One electron on the bare nuclei of C₂H₂ClF (SMILES F/C=C/Cl)

The 6 nuclei of C₂H₂ClF are fixed by this idealized Z-matrix, in bohr and degrees:
F1
C2 F1 2.55
C3 C2 2.5 F1 121
Cl4 C3 3.25 C2 123 F1 180
H5 C2 2.05 F1 111 C3 180
H6 C3 2.05 C2 124 F1 0
One nonrelativistic electron in ℝ³ has H = −½Δ − Σ Zᵢ/rᵢ in atomic units. We enclose the deepest levels of this ion, C₂H₂ClF³⁹⁺.

Bounds are rounded outwards (lower ones down, upper ones up). Percentages come from the printed numbers.

Near a nucleus Z, the other 5 attract by Φ + U₁ + U₂ + …, where the multipole Uₗ has the angular mean square (Mₗrˡ)²/(2l+1), so M₁ is the field. Its 1s level should be near e = −Z²/2 − Φ. Distances are shown rounded, but all sums use them unrounded.
F1: Φ = 6/2.55 + 6/4.40 + 17/7.44 + 1/3.80 + 1/4.98 ≈ 6.468, so e ≈ −46.968. The fields, 0.92 from C2, 0.31 from C3, 0.31 from Cl4, 0.069 from H5 and 1 more, combine to M₁ = 1.59; M₂ = 0.460 and M₃ = 0.154.
Cl4: Φ = 9/7.44 + 6/5.07 + 6/3.25 + 1/5.64 + 1/4.47 ≈ 4.642, so e ≈ −149.142. The fields, 0.57 from C3, 0.23 from C2, 0.16 from F1, 0.050 from H6 and 1 more, combine to M₁ = 1.01; M₂ = 0.241 and M₃ = 0.063.

Cutting space into disjoint balls and their exterior, with Neumann conditions, lowers every level. For a nucleus alone in a ball of radius d, the slopes of hydrogen's regular s and p solutions at Zd give floors, in units of Z²: Cl (d = 0.9) has its first two levels above −0.501×289 and −0.126×289; F (d = 1.2) has its first two levels above −0.501×81 and −0.136×81; C (d = 0.7) has no level under −0.522×36; H (d = 0.6) has no level under −2.557. In Cl4's ball the others attract by at most Σ Z/(distance − 0.9) ≈ 9/6.54 + 6/4.17 + 6/2.35 + 1/4.74 + 1/3.57, which rounds up to 5.9. The exterior's potential is harmonic, so it is lowest on some ball's surface. For each ball, here are that attraction, the floors under its first two levels, and the floor under the potential on its surface.
ball | others | first | second | surface
F1 | 9.7 | −50.3 | −20.8 | −17.2
C2 | 13.2 | −32.0 | – | −21.8
C3 | 13.5 | −32.3 | – | −22.1
Cl4 | 5.9 | −150.7 | −42.4 | −24.8
H6 (the worst H) | 12.6 | −15.2 | – | −14.3
So at most 2 levels lie under ρ = −42.4, set by Cl4's second level, and the ground energy is at least −150.7, against −800 for the united atom. The balls tried give no ρ a full hartree above the 1s levels of C, so those aren't enclosed.

With that count, Temple's lower bound lies about σ²/(−42.4 − e) under the energy of a trial function with variance σ². A plain 1s has σ² ≈ M₁²/Z² + 9M₂²/2Z⁴ + 45M₃²/Z⁶. The factor 1 + Σ Uₗ(1/(lZ²) + r/((l+1)Z)), over l ≤ L, cancels those multipoles and gains about 9M₁²/4Z⁴ + 15M₂²/2Z⁶ + 525M₃²/8Z⁸.
F1: σ² ≈ 1.59²/81 + 0.460²/1458 + 0.154²/11810 ≈ 0.031, and with every remainder bounded it is at most 0.032, costing 0.032/4.57 = 0.0070. Polarizing gains 0.00087 + 3.0×10⁻⁶ + 3.6×10⁻⁸, and leaves σ² ≤ 0.00019, 8.6×10⁻⁶, 5.9×10⁻⁶ for L = 1, 2, 3.
Cl4: σ² ≈ 1.01²/289 + 0.241²/18560 + 0.063²/536390 ≈ 0.0035, and with every remainder bounded it is at most 0.0036, costing 0.0036/107 = 3.4×10⁻⁵. Polarizing gains 2.7×10⁻⁵ + 1.8×10⁻⁸ + 3.7×10⁻¹¹, and leaves σ² ≤ 3.4×10⁻⁶, 1.4×10⁻⁸, 5.6×10⁻⁹ for L = 1, 2, 3.

Lehmann's method treats the 2 functions together: if (H−λ)(H−ρ) is negative on the span of m of them, m levels lie between λ and ρ. Terms between sites are bounded by Cauchy–Schwarz. This and Ritz's upper bounds take 0.2 s of interval arithmetic. The table has each level's enclosure without polarization, its widths before rounding as L grows, and the best enclosure.
level | near | L=0 | widths at L=1, 2, 3 | best | width/Φ
1 | Cl4 | [−149.141877, −149.141843] | 3×10⁻⁸, 1×10⁻¹⁰, 6×10⁻¹¹ | [−149.141871024, −149.141871023] | 2×10⁻⁸%
2 | F1 | [−46.9748, −46.9678] | 4×10⁻⁵, 2×10⁻⁶, 1×10⁻⁶ | [−46.968717, −46.968715] | 3×10⁻⁵%

To more digits F1's e is in [−46.9678447, −46.9678446], so level 2 lies between 0.000870 and 0.000873 below it. The balls' −150.7 was 1.0% too low.